Weighted clusters for the spin-1 XY model with single-ion anisotropy on a bond-depleted body-centred cubic lattice, J = (1, 1, 1, 1), Δ = 0, D = 2

Spins 1 sit on an infinite body-centred cubic lattice with 1/4 of its bonds removed. Its 3D cell has three sites (A1, A2, B), and A2(1,0,0) is A2 shifted by (1,0,0) cells. Each cell's nine bonds form four symmetry classes:
class 1, J₁ = 1: A1–A2(1,0,0), A1–A2(0,−1,0) (making chains)
class 2, J₂ = 1: A1–B, A1–B(−1,−1,0), A2–B(−1,0,−1), A2–B(0,1,−1) (making one-dimensional strands)
class 3, J₃ = 1: A1–B(−1,0,0), A2–B(0,0,−1) (making three-site paths)
class 4, J₄ = 1: A1–A2 (making dimers)
H = Σ J (SˣᵢSˣⱼ + SʸᵢSʸⱼ + Δ SᶻᵢSᶻⱼ) + D Σ (Sᶻᵢ)² counts each bond once, with Δ = 0, D = 2 and ħ = 1. Bound the ground-state energy per site, e.

Bounds are rounded outwards (lower ones down, upper ones up), and the levels in the term-by-term sum down. Gaps and percentages come from the printed numbers.

Let t₁, t₂, t₃, t₄ be the means of ⟨SˣSˣ + SʸSʸ⟩ over each class, z₁, z₂, z₃, z₄ those of ⟨SᶻSᶻ⟩ over each class and q(A), q(B) those of ⟨(Sᶻ)²⟩ over each letter's sites. Then e = (2/3)t₁ + (4/3)t₂ + (2/3)t₃ + (1/3)t₄ + (4/3)q(A) + (2/3)q(B). One bond splits by its total Sᶻ, with levels ±√2, 0, −1, 1, 0. (Sᶻ)² is 0 or 1. Term by term, e ≥ −3 × 1.4143 = −4.2429.

Any state bounds e from above. These repeat a unit along the given cell vectors, perhaps with commuting or disjoint gates on top, so that interval arithmetic can evaluate them on the infinite lattice.
optimized unit | repeated by | e ≤
six unentangled spins | (1,1,−2) (1,0,0) (0,1,0) | −2.0833
one 6-site cluster | (1,1,−2) (1,0,0) (0,1,0) | −2.1054
one 6-site cluster joined by two 3-site gates | (1,1,−2) (1,0,0) (0,1,0) | −2.1235

For Anderson's cluster bound, spread one cell's total couplings, 2 for t₁, 4 for t₂, 2 for t₃, 1 for t₄, 0 for z₁, 0 for z₂, 0 for z₃, 0 for z₄, 4 for q(A) and 2 for q(B), over the matching terms in a cluster, to make an operator W. Averaged over its symmetry copies, ⟨W⟩ = 3e in the ground state, so e ≥ λ/3 for its lowest eigenvalue λ. The weights can be tuned, and other terms added with weights that cancel over equivalent places, since neither changes that average. These are five of 38 clusters tried with tuned weights, each the best trade-off of bound and simplicity in its size range, except IV, picked as a weaker contrast:
I, A1 with three of its six neighbours and one further site: A1, A2, B(0,0,−1), A2(1,0,0), A2(0,−1,0)
II, a square with two of its 15 neighbours: A1, A2, A1(−1,0,0), B(−1,0,0), A1(0,1,0), A2(−1,−1,1)
III, B with five of its six neighbours and one further site: B, A1, A1(1,0,0), A1(1,1,0), A2(0,−1,1), A2(0,0,1), A2(1,0,0)
IV, a hexagon with one of its 20 neighbours: A1, B, A1(1,0,0), A2(1,−1,0), A1(0,−1,0), B(−1,−1,0), A1(1,−1,0)
V, B with its six neighbours and two further sites: B, A1(1,0,0), A2(0,0,1), A1(0,0,1), A2(1,0,0), A1, A1(1,1,0), A2(1,0,1), A2(0,−1,1)

The table has certified lower bounds on e, with the number of free weights in brackets. The gap is from a row's best bound to the best trial state's energy, relative to 3.4568, that state's depth below the infinite-temperature energy 4/3.
cluster | sites | bonds by class | equal weights | tuned weights | added pair terms | added three-site terms | gap | seconds
I | 5 | 2+2+1+1 | −2.5252 | −2.5248 (2) | none free | none free | 12% | 0.3
II | 6 | 2+3+1+1 | −2.4656 | −2.4453 (10) | −2.4453 (16) | −2.4453 (47) | 9.3% | 0.4
III | 7 | 2+3+2+1 | −2.4215 | −2.3961 (13) | −2.3895 (29) | −2.3889 (120) | 7.7% | 5
IV | 7 | 2+2+2+1 | −2.5394 | −2.5123 (3) | −2.4986 (6) | none free | 11% | 0.7
V | 9 | 4+4+2+2 | −2.3487 | −2.3485 (2) | none free | not run | 6.5% | 3
On V, tuned weights close 0.089% of the gap from −2.3487 and added pair terms none. The 6 sites of II beat the 7 of IV by 0.0533.

Number the sites of V from 1 to 9. Equal weights put 0.5 for t₁ on 4–8, 4–9, 5–6, 5–7; 1 for t₂ on 1–6, 1–7, 1–8, 1–9; 1 for t₃ on 1–2, 1–3; 0.5 for t₄ on 2–5, 3–4; 0 for z₁ on 4–8, 4–9, 5–6, 5–7; 0 for z₂ on 1–6, 1–7, 1–8, 1–9; 0 for z₃ on 1–2, 1–3; 0 for z₄ on 2–5, 3–4; 0.5 for q(A) on 2, 3, 4, 5, 6, 7, 8, 9; 2 for q(B) on 1. For total Sᶻ = 0, 1, 2, 3, 4, W's lowest levels are −7.0459, −6.9122, −6.5110, −5.8404, −4.8948, and no other sector goes below the least of them. Interval Cholesky factorization proves W ≥ −7.0460, so e ≥ −2.3487.

The best lower bound is the table's entry for V with tuned weights, whose certificate isn't printed. So −2.3485 ≤ e ≤ −2.1235, which is 0.0402 to 0.2652 below the unentangled state's −2.0833. Diagonalizing 9 sites with periods (1,1,−1) (1,−1,0) (0,1,1) gives an uncertified −0.8624, which the upper bound rules out for the infinite lattice.
uncertified mean | optimum of cluster V | best trial state | difference × coefficient in e
t₁ | −1.0760 | −0.9980 | 0.0520
t₂ | −1.0356 | −0.9909 | 0.0596
t₃ | −1.0356 | −0.9697 | 0.0439
t₄ | −1.0760 | −0.9553 | 0.0402
z₁ | −0.1013 | −0.0281 | 0.0000
z₂ | −0.0668 | −0.0235 | 0.0000
z₃ | −0.0668 | −0.0094 | 0.0000
z₄ | −0.1013 | 0.0000 | 0.0000
q(A) | 0.3902 | 0.4139 | 0.0316
q(B) | 0.4177 | 0.4139 | −0.0025
The last column adds up to 0.2248, which differs from cluster V's gap of 0.2250 owing to rounding.

Retuning cluster III, without added terms, at other values of D gives these bounds, beside some of its uncertified means:
D | e ≥ | q(A) | q(B)
0.5 | −3.0385 | 0.45 | 0.48
1 | −2.8137 | 0.43 | 0.46
1.5 | −2.5996 | 0.41 | 0.44
2.5 | −2.2034 | 0.36 | 0.40
3 | −2.0219 | 0.34 | 0.38
4 | −1.6929 | 0.29 | 0.33
Used as a trial state at another D, the original ground state has energy e + ((2/3)q(A) + (1/3)q(B))(D − 2), which can't be below that row's bound. Since e ≤ −2.1235, D = 4 gives (2/3)q(A) + (1/3)q(B) ≥ (−1.6929 + 2.1235)/2 ≥ 0.215 and D = 0.5 gives (2/3)q(A) + (1/3)q(B) ≤ (−3.0385 + 2.1235)/(−1.5) ≤ 0.610.